An electron in an island with two mirror planes and 6 facets

In nm, the crystal is cut out by z ≥ 0, x ≤ 4, z ≤ 5 and y + 2z ≤ 12, with their images under sign changes of x and y. Bound the lowest eigenvalue λ of the continuum −∇² with hard walls, and the confinement energy 38.1λ/m meV for an effective mass of m = 0.25 electron masses.

Bounds are rounded outwards (lower ones down, upper ones up). Gaps, percentages and energies in meV come from the printed bounds.

facet | copies | corners | area | distance from (0, 0, 3) | copies×area/distance
z = 0 | 1 | (−4, −12, 0), (4, −12, 0), (4, 12, 0), (−4, 12, 0) | 192 | 3 | 64
x = 4 | 2 | (4, −12, 0), (4, 12, 0), (4, 2, 5), (4, −2, 5) | 70 | 4 | 35
z = 5 | 1 | (−4, −2, 5), (4, −2, 5), (4, 2, 5), (−4, 2, 5) | 32 | 2 | 16
y + 2z = 12 | 2 | (−4, 2, 5), (4, 2, 5), (4, 12, 0), (−4, 12, 0) | 40√5 | 6√5/5 | 200/3

The volume is 192 + 560/3 + 64/3 + 160 = 560, and a ball of that volume has a lower level (Faber–Krahn), so λ ≥ 0.3774. A trial state that is constant on scaled copies of the surface gives λ ≤ π²Σ(area/distance)/(3×volume) ≈ π²×181.67/(3×560.00), at most 1.068.

The section at height z has the area S = 192 − 32z for 0 ≤ z ≤ 5. By Faber–Krahn in the plane it costs at least V = (2.4048255…)²π/S, so the lowest level of −f″ + Vf is a lower bound. With each slab's least V, integrate −f″ + Vf = 0.56f downwards from f(5) = 0:

down to z | largest S | V ≥ | −f′/f
4.75 | 40.00 | 0.454 | 3.99
4.5 | 48.00 | 0.378 | 1.97
4.25 | 56.00 | 0.324 | 1.28
4 | 64.00 | 0.283 | 0.915
3.75 | 72.00 | 0.252 | 0.681
3.5 | 80.00 | 0.227 | 0.510
3.25 | 88.00 | 0.206 | 0.373
3 | 96.00 | 0.189 | 0.255
2.75 | 104.0 | 0.174 | 0.148
2.5 | 112.0 | 0.162 | 0.046
2.25 | 120.0 | 0.151 | −0.056
2 | 128.0 | 0.141 | −0.164
1.75 | 136.0 | 0.133 | −0.284
1.5 | 144.0 | 0.126 | −0.423
1.25 | 152.0 | 0.119 | −0.599
1 | 160.0 | 0.113 | −0.838
0.75 | 168.0 | 0.108 | −1.21
0.5 | 176.0 | 0.103 | −1.90
0.25 | 184.0 | 0.0987 | −3.89
0 | 192.0 | 0.0946 | −216

With no node, λ ≥ 0.56. Among states even under x → −x and y → −y, Liu's Crouzeix–Raviart bound (11376 faces) puts the first two levels above 0.582 and 0.99. Given the second, Lehmann–Goerisch turns each Ritz upper bound into a lower one, here with polynomials on 118 tetrahedra:

degree | functions | lower | upper | gap/upper | time
2 | 131 | 0.591 | 0.699 | 15% | 30 ms
3 | 469 | 0.6587 | 0.6600 | 0.20% | 90 ms
4 | 1146 | 0.65930 | 0.65966 | 0.055% | 0.2 s
6 | 3989 | 0.659522 | 0.659552 | 0.0045% | 1.1 s

With 0.659522 ≤ λ ≤ 0.659552, the energy is 100.511 to 100.516 meV, of which Faber–Krahn proves 57% and the slices 85%. The lowest level that is odd under x → −x lies in [1.1139, 1.1233], by the same method, so it is 69.2 to 70.7 meV higher. The lowest level that is odd under y → −y lies in [0.92928, 0.92979], by the same method, so it is 41.106 to 41.189 meV higher.